Exactly solvable pieces for the spin-1 Heisenberg model on a modulated dice lattice, J = (1/4, −1, 1, 1/4)

Spins 1 sit on an infinite dice lattice with a periodic pattern of couplings. Its 2D cell has three sites (A, B, C), and C(−1,0) is C shifted by (−1,0) cells. Each cell's six bonds form four symmetry classes:
class 1, J₁ = 1/4: A–B (making dimers)
class 2, J₂ = −1: A–C(−1,0), A–C(0,−1) (making chains)
class 3, J₃ = 1: A–B(1,0), A–B(0,1) (making chains)
class 4, J₄ = 1/4: A–C (making dimers)
H = Σ J Sᵢ·Sⱼ counts each bond once, with ħ = 1. Bound the ground-state energy per site, e.

Decimal bounds are rounded outwards (lower ones down, upper ones up). Gaps and percentages come from the printed numbers.

Let cₖ be the mean of ⟨S·S⟩ over class k. The classes have 1/3, 2/3, 2/3 and 1/3 bonds per site, so e = (1/12)c₁ − (2/3)c₂ + (2/3)c₃ + (1/12)c₄. An operator inequality on a small piece, averaged over its symmetry copies, constrains c₁, c₂, c₃ and c₄ in any state. Minimizing e under such constraints gives a lower bound. A piece's sites are numbered as listed, and a sum of spins shares its letter with its quantum number.

Single bonds allow −2 ≤ c₁, c₂, c₃, c₄ ≤ 1, so e ≥ −7/3, with the optimum c = (−2, 1, −2, −2).

Stars.
(a) On the two-arm star {A, B(1,0), B(0,1)}, K = S₂+S₃ and T = S₁+K give S₁·K = (1/2)T(T+1) − (1/2)K(K+1) − 1, with minimum −3 at (K, T) = (2, 1) (next −2 at (1, 0), then −1 at (1, 1) and (2, 2)). Its two bonds of class 3 give 2c₃ ≥ −3, which the last optimum's −4 violates.
(b) On the three-arm star {A, B, B(1,0), B(0,1)}, K = S₂+S₃+S₄ and T = S₁+K give S₁·K = (1/2)T(T+1) − (1/2)K(K+1) − 1, with minimum −4 at (K, T) = (3, 2) (next −3 at (2, 1), then −2 at (1, 0)). Its bonds 1–2 (class 1) and 1–3, 1–4 (class 3) give c₁ + 2c₃ ≥ −4, which the last optimum's −6 violates.
(c) The three-arm star {A, C, B(1,0), B(0,1)} has the levels of (b). Its bonds 1–3, 1–4 (class 3) and 1–2 (class 4) give 2c₃ + c₄ ≥ −4, which the last optimum's −6 violates.
By c₂ ≤ 1, (a), (b) and (c), e = (2/3)(−c₂) + (1/6)(2c₃) + (1/12)(c₁ + 2c₃) + (1/12)(2c₃ + c₄) ≥ −2/3 − 1/2 − 1/3 − 1/3 = −11/6, now at c = (−1, 1, −3/2, −1).

Complete multipartite pieces gain nothing, as c = (−1, 1, −3/2, −1) still satisfies both inequalities kept for these pieces: c₁ + c₂ + c₃ + c₄ ≥ −6, from equal weights on the square {A, A(1,0), C, B(1,0)} (opposite corners first); and 2c₂ + 2c₃ ≥ −6, from equal weights on the square {A, A(1,−1), B(1,0), C(0,−1)} (opposite corners first).

Trial states give upper bounds.
Point the spins in a plane, with A at 0°, B at 265°, C at 265°, and turn them by 270° and 270° per cell along the two axes. Then c₁ = cos 95°, c₂ = cos 5°, c₃ = cos 175° and c₄ = cos 95°, so e ≤ −1.3427.
Put B down and A and C up in every cell. Then 1 of 1, 0 of 2, 2 of 2 and 0 of 1 bonds are antiparallel, so c = (−1, 1, −1, 1) and e ≤ −4/3 < −1.3333.
On each antiparallel bond of class 3, with i up and j down, now apply exp(−2iθ SˣᵢSʸⱼ), and write s = sin θ, u = cos θ. These gates commute, and a partner of spin S shortens a site's mean spin by u^(2S). Summing 2S over a site's partners gives m = 4 (A, B) and 0 (C). With g = uᵐ⁻¹, a gated bond's ⟨S·S⟩ is multiplied by gᵢgⱼ + s(gᵢ + gⱼ), and any other's by u^(2S) for each partner that its ends don't share:
  c₁ = −u⁸
  c₂ = u⁴
  c₃ = −u⁶ − 2su³
  c₄ = u⁴
At s = 0.17, c ≈ (−0.88932, 0.94304, −1.24115, 0.94304) and e ≤ −1.4516.

Each row keeps the pieces above it, except in the last column. Gaps run from the exact fractions above to the −1.4516 of the gated state, relative to its magnitude.
pieces added | inequalities kept for these pieces (the strongest for each left side) | e ≥ | gap | e ≥ from these and single bonds
single bonds | 8 | −2.3334 | 61% | −2.3334
stars | 28 | −1.8334 | 26% | −1.8334
complete multipartite pieces | 2 | −1.8334 | 26% | −2.3334
Of the inequalities kept in all rows together, 25 aren't printed above, as no bound in the table needs them.

So −1.8334 ≤ e ≤ −1.4516. The gated state leaves slack 0.0570 in c₂ ≤ 1, 0.5177 in (a), 0.6284 in (b) and 2.4607 in (c). Multiplied by 2/3, 1/6, 1/12 and 1/12, that is 10.0%, 22.6%, 13.7% and 53.7% of the gap of 0.3818. With e ≤ −1.4516, single bonds and the lettered inequalities force c₂ ≥ 0.427; −1.500 ≤ c₃ ≤ −0.677.

Varying J₃ alone also uses:
  c₁ + c₄ ≥ −3, from equal weights on the two-arm star {A, B, C}
  c₁ + 2c₃ + c₄ ≥ −5, from equal weights on the four-arm star {A, B, C, B(1,0), B(0,1)}
The bound is then a broken line:
J₃ | optimal c | e ≥
0 to 1/4 | (−1, 1, −1, −2) | −11/12 − (2/3)J₃
1/4 to 2 | (−1, 1, −3/2, −1) | −5/6 − J₃